First stop band of a dielectric stack of three layers

An infinite stack of period 1 has thicknesses d = 0.7, 0.1 and 0.2 and permittivities ε = 12, 2.25 and 16. Let ν be the period over the vacuum wavelength, and λ = (2πν)². At normal incidence −(p u′)′ = λ w u, with p = 1 and w = ε. Bound the edges ν₁ and ν₂ of the first gap.

Bounds are rounded outwards (lower ones down, upper ones up). Percentages come from the printed numbers, and those after “at least” are rounded down.

The edges are the two lowest antiperiodic eigenvalues λⱼ = 1/xⱼ, and by Hadamard's theorem the period's transfer matrix has (2 + tr T)/4 = Π(1 − λxⱼ). A layer with r = d/p, m = wd and φ² = λrm multiplies (u, pu′) by [[cos φ, r sin φ/φ], [−λm sin φ/φ, cos φ]]. The running product T is a power series with exact rational coefficients, shown here cut short and rounded:

through layer | r | m | T₁₁ | T₁₂ | T₂₁ | T₂₂
1 | 0.7 | 8.4 | 1 − 2.94λ + 1.4406λ² | 0.7 − 0.686λ | −8.4λ + 8.232λ² | 1 − 2.94λ + 1.4406λ²
2 | 0.1 | 0.225 | 1 − 3.7913λ + 2.3000λ² | 0.8 − 0.98825λ | −8.625λ + 8.9888λ² | 1 − 3.1088λ + 1.6286λ²
3 | 0.2 | 3.2 | 1 − 5.8363λ + 5.5121λ² | 1 − 1.8873λ | −11.825λ + 24.222λ² | 1 − 5.9888λ + 6.0760λ²

The full, unrounded product has
(2 + tr T)/4 ≈ 1 − 2.95625 λ + 2.89701 λ² − 1.12757 λ³ + 0.233892 λ⁴ − 0.0300727 λ⁵ + …

The xⱼ are the Green's operator's eigenvalues, all positive, and Newton's identities give its traces sₙ = Σ xⱼⁿ:
s₁ = Σr Σm/4 = 1×11.825/4 = 2.95625
s₂ ≈ 2.95625 s₁ − 2.89701 × 2 ≈ 2.94539
s₃ ≈ 2.95625 s₂ − 2.89701 s₁ + 1.12757 × 3 ≈ 3.52573
s₄ ≈ 2.95625 s₃ − 2.89701 s₂ + 1.12757 s₁ − 0.233892 × 4 ≈ 4.28793
s₅ ≈ 2.95625 s₄ − 2.89701 s₃ + 1.12757 s₂ − 0.233892 s₁ + 0.0300727 × 5 ≈ 5.24217

Since x₁ ≤ s₁, ν₁ ≥ 0.0925 (Lyapunov, Krein). The ratio sₙ/sₙ₋₁ bounds x₁ from below, being a weighted mean of the xⱼ. Likewise the roots of (s₃ − xs₂)(s₅ − xs₄) = (s₄ − xs₃)² are Ritz values, and bound x₁ and x₂ from below. From these s₂ to s₅, x² − 1.6200x + 0.48343 ≈ 0, so x₁ ≥ 1.2255 and x₂ ≥ 0.394. Each leaves less of s₅ for the other: x₁⁵ + x₂⁵ ≤ s₅, with x₂ ≤ x₁, gives x₁ ≤ 1.3924 and x₂ ≤ 1.20. The exact traces confirm all four. Without rounding, in terms of ν = 1/(2π√x), and ending at other traces, against a true gap of about 0.009597 (uncertified, from the roots of 2 + tr T):

last trace | ν₁ | ν₂ | share of the gap proved
1 | ≥ 0.0925 | ≥ 0.130 | none
2 | [0.121, 0.160] | ≥ 0.144 | none
3 | [0.129, 0.146] | ≥ 0.144 | none
4 | [0.132, 0.145] | [0.145, 0.521] | none
5 | [0.1348, 0.1438] | [0.145, 0.254] | 12.5%
6 | [0.1375, 0.1428] | [0.146, 0.165] | 33.3%
7 | [0.1400, 0.1412] | [0.1489, 0.1518] | 80.2%
8 | [0.14053, 0.14066] | [0.14999, 0.15037] | 97.2%
9 | [0.140585, 0.140599] | [0.150165, 0.150211] | 99.7%

Nine traces take 16 ms and forbid 0.140599 < ν < 0.150165, a band 6.6% as wide as its central frequency. By their upper bounds, the two edges supply at least 43% and 37% of s₁, and 59% and 40% of s₃. The travel time is Σ√(rm) ≈ 2.42 + 0.150 + 0.800, so Bragg's condition gives ν ≈ 0.148, inside the gap.